Grand potential of free fermions on a three-dimensional net with coordination 2, 3, 4 and 7 at T = 1/2

The infinite net has sites A, B, C and D in each cell (r₁,r₂,r₃). The bonds are A–B, A–D, A–D(0,−1,0), B–C(−1,0,0), C–C(0,1,0), C–D, D–D(0,1,0), D–D(0,0,1) and their translates, where a bare letter means cell 0. Spinless fermions hop with the one-particle matrix h, whose elements are −1 on every bond, at zero chemical potential. With Boltzmann's constant 1, bound W = −T ln 2 − Ω, where Ω is the grand potential per site.

Bounds are rounded outwards (lower ones down, upper ones up), and the gaps between them come from the printed numbers.

Over h's eigenvalues ε, Ω = ⟨ε⟩/2 − T⟨ln 2cosh(ε/2T)⟩. So W is the mean of g(x) = (1/2) ln cosh(√x) over the spectrum of x = h². As a sum of T ln(1 + x/ν²) over Matsubara frequencies ν, g has derivatives of alternating sign. The absolute entries of h map the site weights (1, 1, 1, 2) to (5, 2, 5, 11), at most 11/2 times as much, so x ≤ 121/4.

Summing the squares in a row of hᵏ gives the diagonal of h²ᵏ.
At A, h²: 3×1² = 3; h⁴: 3² + 13×1² = 22; h⁶: 2×9² + 4² + 19×2² + 23×1² = 277; h⁸: 22² + 2×21² + 2×19² + 4×18² + 2×14² + 2×12² + 7² + 4×5² + 8×4² + 28×3² + 15×2² + 36×1² = 4689.
At B, h²: 2×1² = 2; h⁴: 2² + 5×1² = 9; h⁶: 5² + 4² + 2×2² + 20×1² = 69; h⁸: 13² + 2×10² + 3×9² + 8×3² + 21×2² + 36×1² = 804.
At C, h²: 4×1² = 4; h⁴: 4² + 2×2² + 9×1² = 33; h⁶: 12² + 2×8² + 5² + 6×3² + 4×2² + 20×1² = 387; h⁸: 3×33² + 2×22² + 2×14² + 2×13² + 2×9² + 7² + 5×6² + 12×4² + 12×3² + 12×2² + 32×1² = 5736.
At D, h²: 7×1² = 7; h⁴: 7² + 6×2² + 19×1² = 92; h⁶: 2×16² + 2×15² + 12² + 2×9² + 4² + 14×3² + 18×2² + 27×1² = 1509; h⁸: 92² + 4×44² + 2×33² + 2×29² + 2×25² + 4×22² + 2×21² + 2×19² + 4×18² + 13² + 2×12² + 2×10² + 13×6² + 4×5² + 14×4² + 28×3² + 20×2² + 32×1² = 27967.

For k = 0, 1, …, the moments mₖ = ⟨xᵏ⟩ begin 1, 4, 39, 1121/2, 9799, 381663/2, 7943505/2, 172901639/2. The means of (121/4 − x)xᵏ begin 105/4, 82, 2477/4, 57249/8, 422353/4, 14407203/8.

A Gauss, Radau or Lobatto rule replaces the spectrum by a few weighted nodes with the same moments up to order K, fixing none, one or both ends of x's range as nodes. The others are the roots of a polynomial that is orthogonal under the weight which vanishes at those ends. The rule integrates a Hermite interpolant of g, whose remainder has one sign, so rules with a node at 0 give lower bounds and the others upper bounds.
K = 1: Lobatto gives (105/121) g(0) + (16/121) g(121/4), so W ≥ 0.317.
   Gauss gives g(4), so W ≤ 0.663.
K = 2: Radau gives (23/39) g(0) + (16/39) g(39/4), so W ≥ 0.498.
   Radau gives 0.9677 g(328/105) + 0.03230 g(121/4) ≈ 0.534 + 0.078, so W ≤ 0.612.
K = 3: Lobatto gives 0.5088 g(0) + 0.47838 g(2477/328) + 0.01281 g(121/4) ≈ 0 + 0.492 + 0.031, so W ≥ 0.523.
   Gauss, from the roots of 46x² − 809x + 1442, gives 0.85347 g(2.0128) + 0.14653 g(15.574) ≈ 0.3339 + 0.2384, so W ≤ 0.573.
K = 4: Radau, from the roots of 2884x² − 69346x + 272003, gives 0.3937 g(0) + 0.5352 g(4.935) + 0.07110 g(19.11) ≈ 0 + 0.4121 + 0.1308, so W ≥ 0.542.
   Radau, from the roots of 305002x² − 4386233x + 6506614, gives 0.7984 g(1.680) + 0.1960 g(12.70) + 0.005603 g(121/4) ≈ 0.2695 + 0.2814 + 0.0135, so W ≤ 0.565.
K = 5: Lobatto, from the roots of x² − 20.788x + 69.716, gives 0.3531 g(0) + 0.5464 g(4.204) + 0.09785 g(16.58) + 0.002660 g(121/4) ≈ 0 + 0.375 + 0.165 + 0.006, so W ≥ 0.546.
   Gauss, from the roots of 214190x³ − 6636396x² + 46338624x − 46588547, gives 0.6872 g(1.205) + 0.2721 g(8.468) + 0.04072 g(21.31) ≈ 0.1753 + 0.3020 + 0.0799, so W ≤ 0.558.

Gaps are relative to the last row's midpoint, W ≈ 0.553, and some odd K are skipped.
K | W ≥ | W ≤ | gap/W
6 | 0.5504 | 0.5554 | 0.90%
7 | 0.5512 | 0.5537 | 0.45%
8 | 0.5520 | 0.5533 | 0.24%
10 | 0.55237 | 0.55268 | 0.056%
12 | 0.552472 | 0.552549 | 0.014%
14 | 0.552496 | 0.552518 | 0.0040%
These rules and 14 exact moments took 0.4 s. The high-temperature series begins 1 − 13/8 + 1121/180 − 166583/5040 ≈ −27.45, with growing terms. At K = 8, knowing only x ≤ 121/2 gives W ≤ 0.5535, and having no ceiling W ≤ 0.5537, which multiply the gap by 1.2 and 1.3.

The derivatives of ½√x tanh(√x/2T) and of √x alternate too. At K = 14, the first gives the energy −0.77027 ≤ ⟨H − μN⟩ ≤ −0.77007 per site, hence for the entropy s = (⟨H − μN⟩ − Ω)/T, 0.25759 ≤ s ≤ 0.25805. The second gives −0.841 ≤ Ω ≤ −0.820 at T = 0.